A moment bootstrap for the Hubbard model of poly(1,3-cyclobutadienylene sulfide)

An infinite chain of C4H2S units is modelled by one π orbital on each of the sites A, B, C, D (carbon); E (sulfur). Each cell's bonds, with the far end's cell offset in brackets, are of two types:
  α: A–B, A–D, B–C, C–D, with t = 2.4
  β: C–E, E–A(1), with t = 1.7
Coordination numbers are 3 for A and C, and 2 for B, D and E.

  H = −Σ_bonds t T_ij + Σ_sites (U/2) q_i²,

with T_ij = Σ_σ (c†_iσ c_jσ + h.c.) and q_i = n_i − Z_i. Here U = 6; Z = 1 on A, B, C and D; Z = 2 on E. Energies are in eV. There are n = 6/5 electrons per site, or 6 per cell, and e is the ground-state energy per site. Which families of operators raise the lower bound on e most?

Bounds on e are rounded outwards (lower ones down, upper ones up). Gaps and percentages come from the rounded bounds.

For any operators O_a, the matrix ⟨O_a† O_b⟩ is positive semidefinite. The expectation values (moments) of a ground state averaged over the symmetries of H obey this. So the least energy of all symmetric moments that do, and that have the given density, is a lower bound, which a sum of squares certifies. Sites are named by position, so B1 is site B of cell 1. The equations of motion
  [c↑(A1), H] = −1.7 c↑(E0) + 6(n↓(A1) − ½) c↑(A1) − 2.4 [c↑(B1) + c↑(D1)],
  [c↑(B0), H] = −2.4 [c↑(A0) + c↑(C0)] + 6(n↓(B0) − ½) c↑(B0),
  [c↑(E0), H] = −1.7 [c↑(C0) + c↑(A1)] − 6 c↑(E0) + 6(n↓(E0) − ½) c↑(E0)
suggest which O to try.

Positive density matrices on single bonds, kept throughout, give e ≥ −3.0933. At that optimum the amplitudes g = ⟨c†_i↑ c_j↑⟩ around site A have Σg² = 2 × 0.460² + 0.192² ≈ 0.460, above Pauli's limit ⟨n↑⟩(1 − ⟨n↑⟩) = 0.501 × 0.499 ≈ 0.250. Operators are taken from windows: those of radius 0 to 4, counted in bonds, around the site E0 hold 1, 3, 7, 9 and 11 sites. Taking as O every c_i and c†_i in the largest window gives −1.9948. That optimum has Σg² = 2 × 0.246² + 0.155² ≈ 0.145. The site is empty, spin up, spin down or doubly occupied with probabilities 0.032, 0.4505, 0.4505 and 0.067, for which Cauchy–Schwarz allows 0.4505(√0.032 + √0.067)² ≈ 0.086, so no state has these moments. Adding b_iσ = (2n_i,−σ − 1)c_iσ gives −1.6224. With windows of radius 0, 1, 2, 3 and 4 this bound is −3.0933, −3.0768, −2.1244, −1.6330 and −1.6224.

Upper bounds come from trial states. Uncorrelated sites, filled at random so as to minimize just the on-site terms, have energy 0. A Hartree–Fock state in a doubled cell (local spins up to 0.35, hardly any net spin) gives e ≤ −1.3236. Matrix-product states of bond dimension 16 and 40 give e ≤ −1.4247 and −1.4253. A gap is the distance from a lower bound to −1.4253, relative to the energy 1.4253 gained over the uncorrelated sites.

Each round now tries every remaining family and keeps the best. One-site operators fill the window of radius 3, and the others that of radius 2, which has 6 bonds. Here a pair i, j is a bond; a triple i, j, k is any three connected sites; l is two bonds from i; ñ_i = n_i − 1; S is the spin. Adjoints and all spin components are included. The 4-site ρ is the density matrix of the sites B0 C0 D0 E0. A ground state also has ⟨[H, O]⟩ = 0, which is tried for number-conserving O of low degree whose equation needs no new moments. Each entry is the rise of the rounded lower bound, in percent of the distance 0.1971 from −1.6224 to the upper bound, and 0 stands for anything under 0.05.
family | new moments at first | round 1 | round 2 | round 3 | round 4
{n_i, n_i², S_i, c†_i c_j} | 106 | 0.1 | 0.5 | 0 | 0
{c_i c_i, c_i c_j} | 35 | 0 | 0.2 | 0 | 0
ñ_i c_j | 86 | 4.4 | 3.9 | 2.3 | 1.1
S_i c_j | 96 | 38.2 | 20.0 | kept | kept
c†_i c_j c_j | 85 | 2.3 | 2.5 | 2.2 | 1.3
S_i S_j | 15 | 0 | 0 | 0 | 0
{c†_i b_j, b†_i b_j} | 121 | 0 | 0 | 0 | 0
c†_i c_j c_k | 380 | 6.4 | 8.0 | 5.1 | 3.6
c_i c_j c_k | 65 | 0 | 0 | 0 | 0
c_i c_l | 21 | 0 | 0 | 0 | 0
ñ_i c_l | 93 | 13.6 | 4.5 | 6.5 | 1.6
S_i c_l | 106 | 39.6 | 8.5 | 10.6 | kept
4-site ρ | 491 | 52.2 | kept | kept | kept
⟨[H, O]⟩ = 0 | 0 | 2.8 | 3.6 | 0.6 | 0.2
Most of what S_i c_l offered in round 1 is also supplied by 4-site ρ.

In the ladder each row adds to those above it. The last columns are some uncertified means at one optimum. Sums and limits use their unrounded values.
added | moments | largest matrix | seconds for this solve alone | lower bound | gap | q_i² on A and C | q_i² on B and D | T_ij on α | T_ij on β | S_i·S_j on α | Σg² | its Cauchy–Schwarz limit
bonds only | 26 | 4 | <0.1 | −3.0933 | 117% | 0.360 | 0.365 | 1.840 | 0.768 | −0.450 | 0.460 | 0.230
c_i | 42 | 11 | <0.1 | −1.9948 | 40% | 0.099 | 0.094 | 0.985 | 0.621 | −0.651 | 0.145 | 0.086
b_i | 82 | 22 | 0.1 | −1.6224 | 14% | 0.216 | 0.184 | 0.939 | 0.595 | −0.458 | 0.132 | 0.169
4-site ρ | 573 | 36 | 5 | −1.5196 | 6.6% | 0.235 | 0.223 | 0.917 | 0.600 | −0.289 | 0.128 | 0.177
S_i c_j | 649 | 36 | 5 | −1.4802 | 3.9% | 0.266 | 0.218 | 0.911 | 0.602 | −0.242 | 0.126 | 0.193
S_i c_l | 764 | 48 | 6 | −1.4593 | 2.4% | 0.257 | 0.223 | 0.903 | 0.593 | −0.285 | 0.124 | 0.190
c†_i c_j c_k | 1229 | 90 | 14 | −1.4522 | 1.9% | 0.256 | 0.221 | 0.902 | 0.576 | −0.292 | 0.122 | 0.189
all the others at once | 2007 | 128 | 28 | −1.4439 | 1.3% | 0.259 | 0.220 | 0.902 | 0.554 | −0.305 | 0.121 | 0.190
A spin with three neighbours has Σ_j S_i·S_j ≥ −1.25. In the row 'c_i', site A holds a spin with probability 0.901, which allows −1.126, yet the sum is −1.360. The later rows respect this to 0.01 at that site.

From the bound −1.4522 after round 4, leaving out c_i costs 0.3861; b_i costs 0.1849; S_i c_j costs 0.0370; S_i c_l costs 0.0180; 4-site ρ costs 0.0076; c†_i c_j c_k costs 0.0071.

The gap 0.0186 of the best bound splits among the terms of H by the difference of their uncertified means:
term | coefficient per site | mean in the bound | in the best trial state | part of the gap
q_i² on A and C | 1.2 | 0.25856 | 0.24165 | −0.02029
q_i² on B and D | 1.2 | 0.21955 | 0.20892 | −0.01276
q_i² on E | 0.6 | 0.15124 | 0.12379 | −0.01647
T_ij on α bonds | −1.92 | 0.90190 | 0.89349 | 0.01615
T_ij on β bonds | −0.68 | 0.55386 | 0.47772 | 0.05178
These approximate parts add up to 0.01841.

Result: −1.4439 ≤ e ≤ −1.4253 eV, a gap of 1.3%. The best mean-field energy found, −1.3236, is too high by 0.1017 to 0.1203.